Ground-state bootstrap of a loop of three Josephson junctions

Superconducting islands 1 and 2 and the ground, 0, are joined by the junctions 1–0, 1–2 (area 2, two pairs at a time, flux phase π/2) and 2–0 (area 2). A junction of the default area, 1, has capacitance C and Josephson energy 15, in units of e²/2C. H = 4nᵀc⁻¹n + V, where c is the capacitance matrix in units of C, nⱼ = −i ∂/∂φⱼ counts Cooper pairs, with no cut-off, and
  V = −15 cos φ₁ − 30 cos φ₂ + 30 sin(2φ₁ − 2φ₂).
Bound the ground energy E₀ on both sides.

Bounds are rounded outwards (lower ones down, upper ones up). Gaps and growth factors come from the printed numbers, and keep two significant digits.

Here c = [3, −2; −2, 4], so the charging energy is 2n₁² + 2n₁n₂ + 1.5n₂². For an angle θ, write i[H, θ] = 2κm with [θ, m] = i, and V′ = i[m, V]. The stationarity of m sin tθ is the recursion 2κt⟨m cos tθ m⟩ = ⟨V′ sin tθ⟩ − ½κt³⟨cos tθ⟩. For instance, at t = 1:
  θ = 2φ₁ − 2φ₂: κ = 6, m = (2n₁ − n₂)/6, V′ = 5 sin φ₁ − 5 sin φ₂ + 30 cos(2φ₁ − 2φ₂)
    ⟨m cos θ m⟩ = (5⟨cos(2φ₁ − φ₂)⟩ + 5⟨cos(φ₁ − 2φ₂)⟩ − 6⟨cos(2φ₁ − 2φ₂)⟩ − 5⟨cos(3φ₁ − 2φ₂)⟩ − 5⟨cos(2φ₁ − 3φ₂)⟩ + 30⟨sin(4φ₁ − 4φ₂)⟩)/24
  θ = φ₁: κ = 2, m = n₁ + 0.5n₂, V′ = 15 sin φ₁ + 15 sin φ₂ + 30 cos(2φ₁ − 2φ₂)
    ⟨m cos θ m⟩ = 1.875 − 0.25⟨cos φ₁⟩ − 1.875⟨cos 2φ₁⟩ − 1.875⟨cos(φ₁ + φ₂)⟩ + 1.875⟨cos(φ₁ − φ₂)⟩ − 3.75⟨sin(φ₁ − 2φ₂)⟩ + 3.75⟨sin(3φ₁ − 2φ₂)⟩
  θ = φ₂: κ = 1.5, m = (2n₁ + 3n₂)/3, V′ = 10 sin φ₁ + 30 sin φ₂ − 20 cos(2φ₁ − 2φ₂)
    ⟨m cos θ m⟩ = (60 − 3⟨cos φ₂⟩ − 20⟨cos(φ₁ + φ₂)⟩ + 20⟨cos(φ₁ − φ₂)⟩ − 60⟨cos 2φ₂⟩ − 40⟨sin(2φ₁ − φ₂)⟩ + 40⟨sin(2φ₁ − 3φ₂)⟩)/12

For a real periodic F, H is the local energy ε = (H exp F)/exp F plus a positive form in the operators ∂ⱼ − ∂ⱼF. Take
  F = 1.4 cos φ₁ + 2.8 cos φ₂ − 1.1 sin(2φ₁ − 2φ₂)
  ∂₁F = −1.4 sin φ₁ − 2.2 cos(2φ₁ − 2φ₂)
  ∂₂F = −2.8 sin φ₂ + 2.2 cos(2φ₁ − 2φ₂)
  ε = −11.47 − 12.2 cos φ₁ − 25.8 cos φ₂ + 1.96 cos 2φ₁ + 3.92 cos(φ₁ + φ₂) − 3.92 cos(φ₁ − φ₂) + 5.88 cos 2φ₂ + 3.08 sin(2φ₁ − φ₂) + 3.08 sin(φ₁ − 2φ₂) + 23.4 sin(2φ₁ − 2φ₂) − 3.08 sin(3φ₁ − 2φ₂) − 3.08 sin(2φ₁ − 3φ₂) − 3.63 cos(4φ₁ − 4φ₂)
A sum of squares proves ε ≥ −60.2, so E₀ ≥ −60.2. With more harmonics,
  F = 1.39 cos φ₁ + 3.64 cos φ₂ − 0.04 cos(φ₁ + φ₂) − 0.39 cos(φ₁ − φ₂) − 0.23 cos 2φ₂ − 1.4 sin(2φ₁ − 2φ₂)
  ε = −18.026475 − 11.1462 cos φ₁ − 21.3195 cos φ₂ + 1.9399 cos 2φ₁ − 0.644 sin 2φ₁ + 4.7499 cos(φ₁ + φ₂) − 5.6906 cos(φ₁ − φ₂) − 1.638 sin(φ₁ − φ₂) + 8.5494 cos 2φ₂ − 0.1668 cos(2φ₁ + φ₂) − 0.5421 cos(2φ₁ − φ₂) + 5.096 sin(2φ₁ − φ₂) − 1.0034 cos(φ₁ + 2φ₂) − 0.0704 cos(φ₁ − 2φ₂) + 3.892 sin(φ₁ − 2φ₂) − 2.5116 cos 3φ₂ + 0.056 sin(3φ₁ − φ₂) + 0.0044 cos(2φ₁ + 2φ₂) + 0.114075 cos(2φ₁ − 2φ₂) + 21.6 sin(2φ₁ − 2φ₂) + 0.046 cos(φ₁ + 3φ₂) + 0.0897 cos(φ₁ − 3φ₂) − 0.056 sin(φ₁ − 3φ₂) + 0.1587 cos 4φ₂ − 3.892 sin(3φ₁ − 2φ₂) − 5.096 sin(2φ₁ − 3φ₂) + 1.638 sin(3φ₁ − 3φ₂) + 0.644 sin(2φ₁ − 4φ₂) − 5.88 cos(4φ₁ − 4φ₂)
Now ε ≥ −58.6, so E₀ ≥ −58.6.

At level L, an operator O combines products of up to L of V's exponentials, and of up to L − 1 with one nⱼ. Every state has ⟨O†O⟩ ≥ 0, and the ground state is stationary and has ⟨O†[H, O]⟩ ≥ 0 too. The least and greatest ⟨H⟩ that they allow bound E₀, by exactly checked semidefinite duals. The gap is from the lower bound to the best trial energy, relative to the zero-point energy, E₀ − min V ≈ 14.7.

L | operators | lower, from ⟨O†O⟩ alone | lower | upper | gap | seconds
1 | 9 | −61.0 | −60.9 | none | 0.23 | 0.06
2 | 39 | −57.5428 | −57.54184 | −39.4 | 9.5×10⁻⁶ | 3

Trial states give E₀ ≤ −51.7 (a product state) and E₀ ≤ −57.54170 (all |nⱼ| ≤ 15). With constraints left out at level 2:

restriction | lower | distance from the best trial energy grows by
only multiples of one term's angle | −57.5445 | ×20
⟨O†[H, O]⟩ ≥ 0 only at level 1, stationarity kept | −57.5428 | ×7.9
no product of two exponentials | −57.558 | ×120
no new operator uses φ₁ | −57.5471 | ×39
no new operator uses φ₂ | −57.5474 | ×41

The constraints bound other means too. The last two columns are uncertified.

mean of | certified at level 2, with ⟨H⟩ ≤ the trial energy | an optimum of ⟨O†O⟩ ≥ 0 at level 1 | product state
cos φ₁ | [0.81211, 0.81214] | 0.92 | 0.84
sin(2φ₁ − 2φ₂) | [−0.84026, −0.84023] | −0.85 | −0.68
cos φ₂ | [0.90767, 0.90770] | 0.93 | 0.93
n₁² | [3.21312, 3.21348] | 2.81 | 2.42
n₁n₂ | [−2.59002, −2.58966] | −2.20 | 0 within 10⁻⁴
cos(2φ₁ − 2φ₂) | [0.10774, 0.10775] | 0 within 10⁻⁴ | 0.11
n₂² | [3.88733, 3.88773] | 3.44 | 3.02

The harmonic approximation min V + ½Σω, with min V ≈ −72.192 and ω ≈ 10.63, 19.62, gives −57.067, which is provably too high.